The spinless Salpeter equation for a particle of mass 1 in a charge screened by an exponential cloud

In the continuum in three dimensions (ħ = c = 1), H = √(p² + 1) + V(r), with V = −0.35(1/r + 0.01)e^(−0.02r). Bound the lowest level E for ℓ = 0 and 1. Gaps are relative to the binding energy below 1.

Bounds are rounded outwards (lower ones down, upper ones up). Gaps and other percentages come from the printed numbers.

Two local substitutes for the root give lower bounds. One is Herbst's inequality, which in the sector ℓ is |p| ≥ C/r with C = 2Γ(ℓ/2 + 1)²/Γ(ℓ/2 + ½)². It's applied after √(p² + 1) ≥ s|p| + √(1 − s²) for any s in [0, 1]. The other uses that the square root is operator monotone: for any φ(r), 1 + p² ≥ M = 1 + φ′ + (2ℓ + 2)φ/r − φ², so H ≥ V + √M if M ≥ 0. From above, the root lies below each tangent (1 + p² + μ²)/(2μ), which gives a Schrödinger operator, and Ritz's method can take it exactly in momentum space. All bounds are proved in interval arithmetic. Brackets show the gap to the best bound on the other side.

For ℓ = 0, where the binding energy is about 0.0667 (uncertified):
- With C = 2/π and s = 0.55, V + 0.55C/r ≥ 0, with its minimum at r → ∞, and the mass adds about 0.83516, so E ≥ 0.8351 (148%).
- φ = 0.15/r + 0.374 gives M = 0.1275/r² + 0.6358/r + 0.860124 and E ≥ 0.9274 (9.3%), tightest at r ≈ 0.90 and ∞.
- φ = 0.143/r + 0.38 − 0.01r/(10 + r) gives M = 0.122551/r² + 0.65132/r + 0.8556 − 0.02714/(10 + r) + 0.0076r/(10 + r) + 0.01r/(10 + r)² − 0.0001r²/(10 + r)² and E ≥ 0.9289 (7.0%), tightest at r ≈ 2.2.
- φ = 0.14293/r + 0.37826 − 0.009r/(10 + r) + 0.0672r/(100 + r²) gives E ≥ 0.9292 (6.6%), tightest at r ≈ 1.3 and 5.3.
- The best φ solves a Klein–Gordon problem: a validated node count shows 1 + p² ≥ max(0.9292 − V, 0)², so E ≥ 0.9292 (6.6%).
- The nonrelativistic tangent μ = 1 adds 1 to the level of p²/2 + V, at most −0.05775, so E ≤ 0.9423 (20%).
- The tangent μ = 1.068 adds about 1.00216 to the level of p²/2.136 + V, at most −0.06191, so E ≤ 0.9403 (17%).
- The radial function e^(−0.43r) has ⟨V⟩ ≈ −0.14700 and ⟨p²⟩ = 0.1849, so Jensen's inequality would put its kinetic term below 1.08854. Its momentum density, ∝ p²/(p² + 0.1849)⁴, gives about 1.08256, so E ≤ 0.9356 (9.6%).
- Polynomials of 4, 6 and 8 terms times e^(−0.8r) give E ≤ 0.93452, 0.93374 and 0.93359 (1.7 s).
So 0.9292 ≤ E ≤ 0.93359, a gap of 6.6%. The last Ritz step gained 3.4% of that.

For ℓ = 1, where the binding energy is about 0.0121 (uncertified):
- With C = π/2 and s = 0.23, V + 0.23C/r ≥ 0, with its minimum at r → ∞, and the mass adds about 0.97319, so E ≥ 0.9731 (122%).
- φ = 1.5/r gives M = 2.25/r² + 1 and E ≥ 0.9758 (99.7%), tightest at r ≈ 6.3.
- φ = 0.392/r + 0.1573r/√(25 + r²) gives M = 1.022336/r² + 1 + 0.6631768/√(25 + r²) − 0.02474329r²/(25 + r²) − 0.1573r²/(25 + r²)^(3/2) and E ≥ 0.98754 (2.7%), tightest at r ≈ 4.1, 10 and ∞.
- φ = 0.41/r + 0.1483r/√(25 + r²) + 0.00103r e^(−0.02r) gives M = 1.0619/r² + 1 + 0.0043054e^(−0.02r) − 0.0000206r e^(−0.02r) − 0.0000010609r²e^(−0.04r) + 0.619894/√(25 + r²) − 0.000305498r²e^(−0.02r)/√(25 + r²) − 0.02199289r²/(25 + r²) − 0.1483r²/(25 + r²)^(3/2) and E ≥ 0.98773 (1.1%), tightest at r ≈ 4.5, 12 and 41.
- The best φ gives E ≥ 0.9878606 (0.046%).
- The nonrelativistic tangent μ = 1 adds 1 to the level of p²/2 + V, at most −0.01185978, so E ≤ 0.9881403 (2.3%).
- The tangent μ = 1.016 adds about 1.00012598 to the level of p²/2.032 + V, at most −0.01210343, so E ≤ 0.9880226 (1.3%).
- The radial function r e^(−0.18r) has ⟨V⟩ ≈ −0.02804477 and ⟨p²⟩ = 0.0324, so Jensen's inequality would put its kinetic term below 1.01607087. Its momentum density, ∝ p⁴/(p² + 0.0324)⁶, gives about 1.01592054, so E ≤ 0.9878758 (0.13%).
- Polynomials of 4, 6 and 8 terms times r e^(−0.25r) give E ≤ 0.98786988, 0.98786647 and 0.98786614 (1.8 s).
So 0.9878606 ≤ E ≤ 0.98786614, a gap of 0.046%. The last Ritz step gained 6.0% of that.

The step from ℓ = 0 to ℓ = 1 is therefore between 0.0542 and 0.0587.